A relativistic kinetic energy with a linear-plus-quartic potential in three dimensions

(a) A particle in three dimensions has H = √(p² + M²) + V with M = 0 and V = 4r⁴ − r/4 (ħ = c = 1). Enclose its lowest energy E₀ with angular momentum ℓ = 1.
(b) As in (a), with ℓ = 2.
(c) As in (a), with ℓ = 3.

Bounds are rounded outwards (lower ones down, upper ones up), and Kato's constant is rounded down. Gaps and percentages come from the rounded numbers as printed.

(a) Writing ψ = rYf(r), with Y a spherical harmonic, makes f a radial function in 5 dimensions, on which |p| acts as it does there. As e^(−t|p|) preserves positivity, Barta's |p| ≥ (|p|φ)/φ holds for φ > 0. On the Poisson kernel b(b² + r²)^(−3), and on its integral over b, |p| acts as −∂/∂b.

Kato's inequality has the constant π/2 > 25/16 here, so |p| ≥ (25/16)/r. With U = V + (25/16)/r,
  r(U − 35/12) = 4r⁵ − r²/4 − 35r/12 + 25/16 = r(r − 2/3)²(4r² + 16r/3 + 16/3) + (485/108)(r − 571/970)² + 667/104760 ≥ 0
so E₀ ≥ 35/12 > 2.91.

φ = (4/9 + r²)^(−2) gives |p| ≥ (8/3)/(4/9 + r²). With U = V + (8/3)/(4/9 + r²),
  (9r² + 4)(U − 293/81) = 36r⁶ + 16r⁴ − 9r³/4 − 293r²/9 − r + 772/81 = (r − 2/3)²(36r⁴ + 48r³ + 64r² + 247r/4 + 64/3) + 4/81 ≥ 0
so E₀ ≥ 293/81 > 3.61.

φ = (16/25 + r²)^(−3) gives |p| ≥ (4 − 5r²/4)/(16/25 + r²). With U = V + (4 − 5r²/4)/(16/25 + r²),
  (25r² + 16)(U − 15/4) = 100r⁶ + 64r⁴ − 25r³/4 − 125r² − 4r + 40 = (r − 7/10)²(100r⁴ + 140r³ + 211r² + 4411r/20 + 4019/50) + 37r/80 + 3069/5000 ≥ 0
so E₀ ≥ 15/4 = 3.75.

Upper bound. The state f = e^(−a²r²/2) has ⟨H⟩ = 8a/(3√π) + 35/a⁴ − 2/(3√π·a). That is least near a = 2.46, and a = 5/2 gives E₀ ≤ 20/(3√π) + 112/125 − 4/(15√π) < 4.51.

So 3.75 ≤ E₀ ≤ 4.51, a gap of 17% of the height above M + min V (4.54). Numerically (uncertified) E₀ ≈ 4.491. On the same scale the lower bounds 2.91, 3.61 and 3.75 miss it by 35%, 19% and 16%, and the upper by 0.42%.

(b) Writing ψ = r²Yf(r), with Y a spherical harmonic, makes f a radial function in 7 dimensions, on which |p| acts as it does there. On the Poisson kernel b(b² + r²)^(−4), and on its integral over b, |p| acts as −∂/∂b.

Kato's inequality has the constant 8/π > 5/2 here, so |p| ≥ (5/2)/r. With U = V + (5/2)/r,
  r(U − 17/4) = 4r⁵ − r²/4 − 17r/4 + 5/2 = r(r − 3/4)²(4r² + 6r + 27/4) + (13/2)(r − 515/832)² + 1015/106496 ≥ 0
so E₀ ≥ 17/4 = 4.25.

φ = (4/9 + r²)^(−3) gives |p| ≥ 4/(4/9 + r²). With U = V + 4/(4/9 + r²),
  (9r² + 4)(U − 5) = 36r⁶ + 16r⁴ − 9r³/4 − 45r² − r + 16 = r(r − 3/4)²(36r³ + 54r² + 307r/4 + 165/2) + (2277/64)(r − 2/3)² + r/32 + 3/16 ≥ 0
so E₀ ≥ 5.

φ = (25/36 + r²)^(−4) gives |p| ≥ (35/6 − 6r²/5)/(25/36 + r²). With U = V + (35/6 − 6r²/5)/(25/36 + r²),
  (36r² + 25)(U − 207/40) = 144r⁶ + 100r⁴ − 9r³ − 459r²/2 − 25r/4 + 645/8 = r(r − 3/4)²(144r³ + 216r² + 343r + 384) + (2457/16)(r − 254/351)² + 589/2808 ≥ 0
so E₀ ≥ 207/40 > 5.17.

Upper bound. The state f = e^(−a²r²/2) has ⟨H⟩ = 16a/(5√π) + 63/a⁴ − 4/(5√π·a). That is least near a = 2.67, and a = 5/2 gives E₀ ≤ 8/√π + 1008/625 − 8/(25√π) < 5.95.

So 5.17 ≤ E₀ ≤ 5.95, a gap of 13% of the height above M + min V (5.93). Numerically (uncertified) E₀ ≈ 5.879. On the same scale the lower bounds 4.25, 5.00 and 5.17 miss it by 27%, 15% and 12%, and the upper by 1.2%.

(c) Writing ψ = r³Yf(r), with Y a spherical harmonic, makes f a radial function in 9 dimensions, on which |p| acts as it does there. On the Poisson kernel b(b² + r²)^(−5), and on its integral over b, |p| acts as −∂/∂b.

Kato's inequality has the constant 9π/8 > 7/2 here, so |p| ≥ (7/2)/r. With U = V + (7/2)/r,
  r(U − 17/3) = 4r⁵ − r²/4 − 17r/3 + 7/2 = (r − 3/4)²(4r³ + 6r² + 27r/4 + 6) + (1/2)(r − 1/2)² + 7r/192 ≥ 0
so E₀ ≥ 17/3 > 5.66.

φ = (9/16 + r²)^(−4) gives |p| ≥ 6/(9/16 + r²). With U = V + 6/(9/16 + r²),
  (16r² + 9)(U − 51/8) = 64r⁶ + 36r⁴ − 4r³ − 102r² − 9r/4 + 309/8 = r(r − 3/4)²(64r³ + 96r² + 144r + 158) + 54(r − 27/32)² + 93/512 ≥ 0
so E₀ ≥ 51/8 > 6.37.

φ = (1 + r²)^(−5) gives |p| ≥ (9 − r²)/(1 + r²). With U = V + (9 − r²)/(1 + r²),
  (r² + 1)(U − 103/16) = 4r⁶ + 4r⁴ − r³/4 − 119r²/16 − r/4 + 41/16 = (r − 3/4)²(4r⁴ + 6r³ + 43r²/4 + 25r/2 + 979/260) + (6241/4160)(r − 43/79)² ≥ 0
so E₀ ≥ 103/16 > 6.43.

Upper bound. The state f = e^(−a²r²/2) has ⟨H⟩ = 128a/(35√π) + 99/a⁴ − 32/(35√π·a). That is least near a = 2.84, and a = 3 gives E₀ ≤ 384/(35√π) + 11/9 − 32/(105√π) = 11/9 + 32/(3√π) < 7.25.

So 6.43 ≤ E₀ ≤ 7.25, a gap of 11% of the height above M + min V (7.24). Numerically (uncertified) E₀ ≈ 7.189. On the same scale the lower bounds 5.66, 6.37 and 6.43 miss it by 21%, 11% and 10%, and the upper by 0.84%.